The vertical singlet–triplet gap of ClCHCHCHCHCHCH₂, by partitioning

C₆H₇Cl is the planar all-trans zigzag Cl–CH–CH–CH–CH–CH–CH₂, numbered 1 to 7 in that order. Its chain bonds lie in the yz plane at ±30° to +y, with the even atoms towards +z, and all its angles are 120°. It has Cl1–C2 = 1.73, C2–C3 = 1.35, C3–C4 = 1.45, C4–C5 = 1.36, C5–C6 = 1.46, C6–C7 = 1.35 and C–H = 1.09 Å. Ĥ is the Coulomb Hamiltonian of 8 π electrons (52 more are frozen) in 7 orbitals: π₁² π₂² π₃² π₄² of Hartree–Fock (RHF) in cc-pVDZ, and the 3 virtual π combinations closest to the STO-3G space. Its rounded integrals define a finite-basis problem, not the continuum one. Energies are in mEh, with totals counted from E(RHF) = −690.745 Eh. The Fock levels are π₁ −514 (53% on Cl1), π₂ −462 (26% on C5), π₃ −389, π₄ −291 (20% each on C2 and C7), π₅ 164 (22% each on C2 and C5), π₆ 299 and π₇ 398. Percentages are uncertified weights of orbitals on atoms and, below, of vectors in excitations i → a of the RHF determinant (only the largest are listed). The active orbitals are then relaxed to minimize the mean energy of the two states below (CASSCF), and keep their names.

Bound G = E(triplet) − E(singlet) between the lowest states of each spin in these orbitals (labels in Cs), from growing sets of perturbatively selected configurations. Bounds are rounded outwards. Widths are taken from the printed bounds; other table entries, intermediate steps and diagnostics use unrounded values.

As an exception, the bounds on G come from the printed bounds on the two energies. The Ritz bound U is rounded up.

Each set starts from the heaviest configuration in its spin's lowest state, as found by an untimed diagonalization. The kept configurations give a Ritz bound U, with residual r. Replacing Ĥ's block among the others by anything smaller gives a lower bound, as a small Schur complement. Two choices are a flat floor q, and a scaled diagonal U + κ(D − U), with D each configuration's mean energy. The best q and κ are found from that whole block, and proved by Cholesky factorizations. For small r, the scaled bound is usually about U − e₂/κ, where e₂ = Σr²/(D − U) is the second-order correction.

The singlet (490 ¹A′ states) starts from RHF's occupations. Its largest second-order terms are 9.16 (π₄² → π₅²), 7.85 (π₃ π₄ → π₅ π₆) and 6.06 (π₂ π₄ → π₅ π₇). With a residual norm of 223.56 and q = 126, the flat bound is 64.52 − √(61.48² + 223.56²) ≈ −167.4.
kept | ms | U | ‖r‖ | q | flat bound | e₂ | κ | scaled bound | state that limits κ
1 | 34 | 3.1 | 224 | 126 | −167.4 | 62.7 | 0.21 | −149.5 | 28% π₄² → π₅²
6 | 32 | −28.9 | 198 | 177 | −157.7 | 40.2 | 0.28 | −139.5 | 12% π₃ π₄ → π₅²
15 | 31 | −46.6 | 168 | 181 | −144.0 | 26.5 | 0.31 | −121.5 | 13% π₃ π₄ → π₅²
44 | 29 | −68.4 | 110 | 203 | −116.5 | 8.88 | 0.38 | −93.7 | 16% π₃ π₄ → π₅²
108 | 36 | −78.1 | 58.6 | 208 | −95.5 | 2.05 | 0.48 | −83.1 | 5.7% π₃ π₄² → π₅² π₇
220 | 62 | −80.34 | 29.1 | 417 | −82.60 | 0.445 | 0.59 | −81.19 | 4.3% π₁² π₃ → π₅² π₇
With 108 kept, the scaled bound is 2.2 under the uncertified −80.893, and the flat one 15. Plain U − e₂ is no bound: with 1 kept it gives −59.6, above that −80.893.

The triplet (588 ³A′ states) starts from π₄ → π₅. Left outside is a state that is 41% π₃ → π₅, too low for a useful κ. With a residual norm of 213.04 and q = 81, the flat bound is 104.63 − √(23.63² + 213.04²) ≈ −109.8.
kept | ms | U | ‖r‖ | q | flat bound | e₂ | κ | scaled bound | state that limits κ
1 | 23 | 128.3 | 213 | 81 | −109.8 | – | – | – | 41% π₃ → π₅
5 | 23 | 88.8 | 196 | 85 | −112.2 | – | – | – | 42% π₃ → π₅
22 | 45 | 60.4 | 166 | 97 | −132.7 | 29.8 | 0.11 | −91.3 | 41% π₃ → π₅
52 | 46 | 41.8 | 129 | 116 | −128.3 | 15.0 | 0.21 | −36.2 | 38% π₃ → π₅
121 | 57 | 28.6 | 88.4 | 221 | −30.8 | 5.98 | 0.44 | 12.8 | 18% π₄² → π₅ π₇
267 | 100 | 22.4 | 48.2 | 594 | 17.3 | 1.49 | 0.60 | 19.4 | 6.0% π₁² π₃ π₄ → π₅² π₆ π₇
With 121 kept, the scaled bound is 7.7 under the uncertified 20.467, and the flat one 51. Plain U − e₂ is no bound: with 22 kept it gives 30.6, above that 20.467. Ignoring the signs outside the kept 121, as Gershgorin's discs do, would cut κ from 0.44 to −0.84.

Row by row, with the better lower bound, G lies in [−112.9, 277.8], [−83.3, 228.3], [−44.7, 181.9], [32.2, 135.5], [90.9, 111.7] and [99.74, 103.59]. The last is [2.71, 2.82] eV, with a width of 3.8% of the uncertified |G| = 101.4 mEh. In this space the singlet is lower, as row 4 is the first to show.

Varying C6–C7, with new orbitals and about 45% kept:
C6–C7 | singlet | energy | triplet | energy | G
1.20 Å | ¹A′, 88% RHF's occupations | [−47.39, −46.54] | ³A′, 78% π₄ → π₅ | [63.3, 66.3] | [109.84, 113.69]
1.35 Å | ¹A′, 86% RHF's occupations | [−81.19, −80.34] | ³A′, 76% π₄ → π₅ | [19.4, 22.4] | [99.74, 103.59]
1.50 Å | ¹A′, 83% RHF's occupations | [−63.9, −62.8] | ³A′, 70% π₄ → π₅ | [15.3, 19.2] | [78.1, 83.1]
1.60 Å | ¹A′, 80% RHF's occupations | [−39.8, −38.6] | ³A′, 70% π₄ → π₅ | [22.7, 26.8] | [61.3, 66.6]

So G falls at each step from 1.20 Å to 1.60 Å.